5 particles with the Coulomb repulsion 1/r in a periodic 2D cell

5 identical classical particles lie in a periodic cell of area 5, which is a rhombus with cos γ = 1/4. They and their images interact by v(r) = 1/r, in a uniform neutralizing background. Enclose e₀, the least value of the energy per particle e.

Bounds, including those on the frustration, are rounded outwards (lower ones down, upper ones up). Gaps come from the printed bounds.

The edges are 2.272, 2.272, and the wave exp(2πik·x) with indices (n₁ n₂) has k² = q/9.682, where q = 2n₁² + 2n₂² − n₁n₂. Take Ewald's split v = s + w with s = erfc(√π r)/r, and let a hat denote the Fourier transform. Then e = b + ½ Σ s(r) + ½ Σ m ŵ(k). The first sum is over a particle's partners and images, averaged over particles, and the second over k ≠ 0, with m = |Σ exp(2πik·x)|²/25. The constant is b = [−ŝ(0) − w(0)]/2 = −2. Both sums are nonnegative, and a particle's own images give 1.08×10⁻⁸, so e₀ ≥ −2.0000.

A Bravais lattice fits if its reciprocal basis has integer indices with determinant ±5. The best found are:
basis | q | first three r (partners) | ½ Σ s | ½ Σ m ŵ | e, at most
(1 2) (2 −1) | 8, 12 | 0.909 (2), 1.113 (2), 1.325 (2) | 0.0304505 | 0.0304505 | −1.93909
(1 −1) (2 3) | 5, 20 | 0.719 (2), 1.437 (6), 1.76 (4) | 0.1004 | 0.1004 | −1.799
(1 1) (3 −2) | 3, 32 | 0.557 (2), 1.113 (2), 1.67 (2) | 0.2975 | 0.2975 | −1.405
(1 0) (1 5) | 2, 47 | 0.454 (2), 0.909 (2), 1.363 (2) | 0.59 | 0.59 | −0.82
The best of 304 numerical descents is lower by 0.00012. Its fractional coordinates are about (0 0), (0.18 0.36), (0.39 0.74), (0.59 0.18), (0.8 0.62). A particle's nearest partners average 2 at 0.91–0.92, 0.4 at 1.01, 0.8 at 1.08, 0.8 at 1.20, 0.8 at 1.25 and 0.8 at 1.37, and its verified energy gives e₀ ≤ −1.93921.

Following Delsarte and Yudin, move a function g(x) = Σ g_k cos(2πk·x)/5 from the first sum to the second. Both stay nonnegative if g lies below s summed over images and g_k ≥ −ŵ(k), and the bound rises by [g₀ − g(0)]/2. Linear programs find g, and Taylor bounds on boxes prove the inequality. Gaps are relative to the 0.0608 between b and the upper bound. Unused waves have g_k = 0, so their ½ Σ m ŵ is dropped, which is listed for the best trial on the same scale. The relaxed (dual) optimum can give an unused wave an impossible m ≤ −0.002, and the first with k² < 5.5 is named.
q up to | waves | lower bound | gap | dropped | violated | seconds
3 | 6 | −1.9827 | 72% | 50% | m(1 −1) = −0.33 | 0.1
5 | 8 | −1.9756 | 60% | 49% | m(3 1) = −0.019 | 0.1
8 | 16 | −1.9596 | 34% | 9.5% | m(2 −2) = −0.49 | 0.1
20 | 36 | −1.9496 | 17% | 0.11% | m(3 −1) = −0.13 | 0.1
32 | 58 | −1.94857 | 15% | under 0.1% | m(4 −2) = −0.025 | 0.1
48 | 82 | −1.94857 | 15% | under 0.1% | m(5 3) = −0.063 | 0.09
So −1.94857 ≤ e₀ ≤ −1.93921.

Some waves of the best certificate, with m averaged over those related by symmetry (uncertified; 0 means zero within the solvers' tolerance):
indices | number | q | k | ŵ | ŵ + g_k | m, relaxed | m, trial
(1 0) | 4 | 2 | 0.454 | 0.560 | 0.556 | 0 | 0.00032
(1 1) | 2 | 3 | 0.557 | 0.293 | 0.273 | 0 | 0.0001
(1 −1) | 2 | 5 | 0.719 | 0.0997 | 0.0718 | 0 | 0.0086
(2 0) | 4 | 8 | 0.909 | 0.0250 | 0 | 0.19 | 0.025
(2 1) | 4 | 8 | 0.909 | 0.0250 | 0 | 0.16 | 0.45
(2 −1) | 4 | 12 | 1.113 | 0.00473 | 0 | 0.49 | 0.50
(2 2) | 2 | 12 | 1.113 | 0.00473 | 0 | 0.75 | 0.075
(3 1) | 4 | 17 | 1.325 | 0.000676 | 0 | 0.11 | 0.47
(3 0) | 4 | 18 | 1.363 | 0.000463 | 0 | 0.37 | 0.057
(3 −1) | 4 | 23 | 1.541 | 7.26×10⁻⁵ | 0.0039 | 0 | 0.40
Over all waves, and from unrounded values, the trial's ½ Σ (ŵ + g_k) m is 48% of the gap, with 33% from (3 −1), and its pairs' s − g is the rest.

The infinite triangular crystal has e = −1.96052. This cell provably frustrates it, by between 0.011 and 0.022 per particle.